The low levels of LiHeH⁵⁺ as a bent triatomic

Nuclei 1–3, of charges 3, 2, 1, are fixed in the xy plane with R₁₂ = 1.2, R₂₃ = 1.2 and an angle of 120° at 2, which the x axis bisects. An electron in ℝ³, at distances r₁, r₂, r₃ from them, has H = −½Δ − 3/r₁ − 2/r₂ − 1/r₃ in atomic units. Which levels lie below −1.805, and in what order?

Bounds are rounded outwards (lower ones down, upper ones up). Gaps come from the printed bounds.

The point group is Cs, and no two sites are equivalent. Its 2 symmetry sectors are named here by a function that belongs to each, about the centroid, (s) being the invariant one. The second level of (s) is called 2(s). One s orbital on each of the 3 sites spans 3×(s), and the 9 p orbitals span 6×(s) and 3×(z).

The table gives the distances Rᵢⱼ and, from their unrounded values, the potential of the other charges Zⱼ and ⟨H⟩ (rounded up) in each nucleus's own 1s orbital.
site | to 1 | to 2 | to 3 | Σ Zⱼ/Rᵢⱼ | 1s energy
1 | 0 | 1.2 | 2.08 | 2.15 | −6.64
2 | 1.2 | 0 | 1.2 | 3.33 | −5.24
3 | 2.08 | 1.2 | 0 | 3.11 | −3.20

By Birman–Schwinger, the levels below −(1.9)²/2 are as many as the eigenvalues above 1.9 of Σ ZᵢPᵢₙ/n, where Zᵢ is site i's charge and Pᵢₙ projects on its shell n of Sturmians (hydrogen orbitals with exponent 1.9) in the inner product of −½Δ + 1.805. Past shell N, replacing 1/n by 0 can only lower that count, and by 1/(N+1) only raise it. The larger count is finite once 6/(N+1) < 1.9, from N = 3 on. Interval arithmetic gives these numbers of levels in each sector, and of states in all:
N | (s) | (z) | states | time
2 | ≥3 | ≥1 | ≥4 | 6 ms
3 | 4–8 | 1–2 | 5–10 | 10 ms
4 | 6–7 | 1–2 | 7–9 | 20 ms
6 | 7 | 2 | 9 | 40 ms
So exactly 9 states, not counting spin, lie below −1.805.

Moving the exponent from 1.9 until a count changes encloses each level E.
level | N=4 (0.2 s) | N=8 (0.6 s) | N=12 (10 s) | functions | last gap/(−E)
1(s) | [−7.09, −6.31] | [−6.84, −6.68] | [−6.795, −6.739] | 1092 | 0.8%
2(s) | [−5.05, −4.50] | [−4.891, −4.803] | [−4.870, −4.837] | 1092 | 0.7%
3(s) | [−3.19, −3.00] | [−3.144, −3.128] | [−3.1403, −3.1359] | 1092 | 0.1%
4(s) | [−2.67, −2.37] | [−2.596, −2.571] | [−2.5902, −2.5834] | 1092 | 0.3%
5(s) | [−2.57, −2.09] | [−2.400, −2.308] | [−2.375, −2.340] | 1092 | 1%
6(s) | [−2.24, −1.85] | [−2.119, −2.086] | [−2.1114, −2.1029] | 1092 | 0.4%
7(s) | [−2.05, −1.69] | [−1.955, −1.915] | [−1.945, −1.931] | 1092 | 0.7%
1(z) | [−3.01, −2.86] | [−2.9750, −2.9653] | [−2.9732, −2.9709] | 858 | 0.08%
2(z) | [−2.02, −1.77] | [−1.962, −1.947] | [−1.9588, −1.9558] | 858 | 0.2%
Of 14 pairs of levels in different sectors, these columns order 11, 13 and 14. N = 12 proves 1(s) < 2(s) < 3(s) < 1(z) < 4(s) < 5(s) < 6(s) < 2(z) < 7(s).

The first excitation, to 2(s), costs between 1.86 and 1.96.

With all lengths times 2, N = 12 gives 1(s) in [−5.67, −5.45], 2(s) in [−3.709, −3.658], 3(s) in [−2.312, −2.255], 1(z) in [−2.203, −2.191], 4(s) in [−2.2467, −2.2367], 5(s) in [−2.032, −2.007], 6(s) in [−1.944, −1.889], 2(z) in [−1.732, −1.720] and 7(s) in [−1.658, −1.642]. So on the way 1(z) crosses 4(s).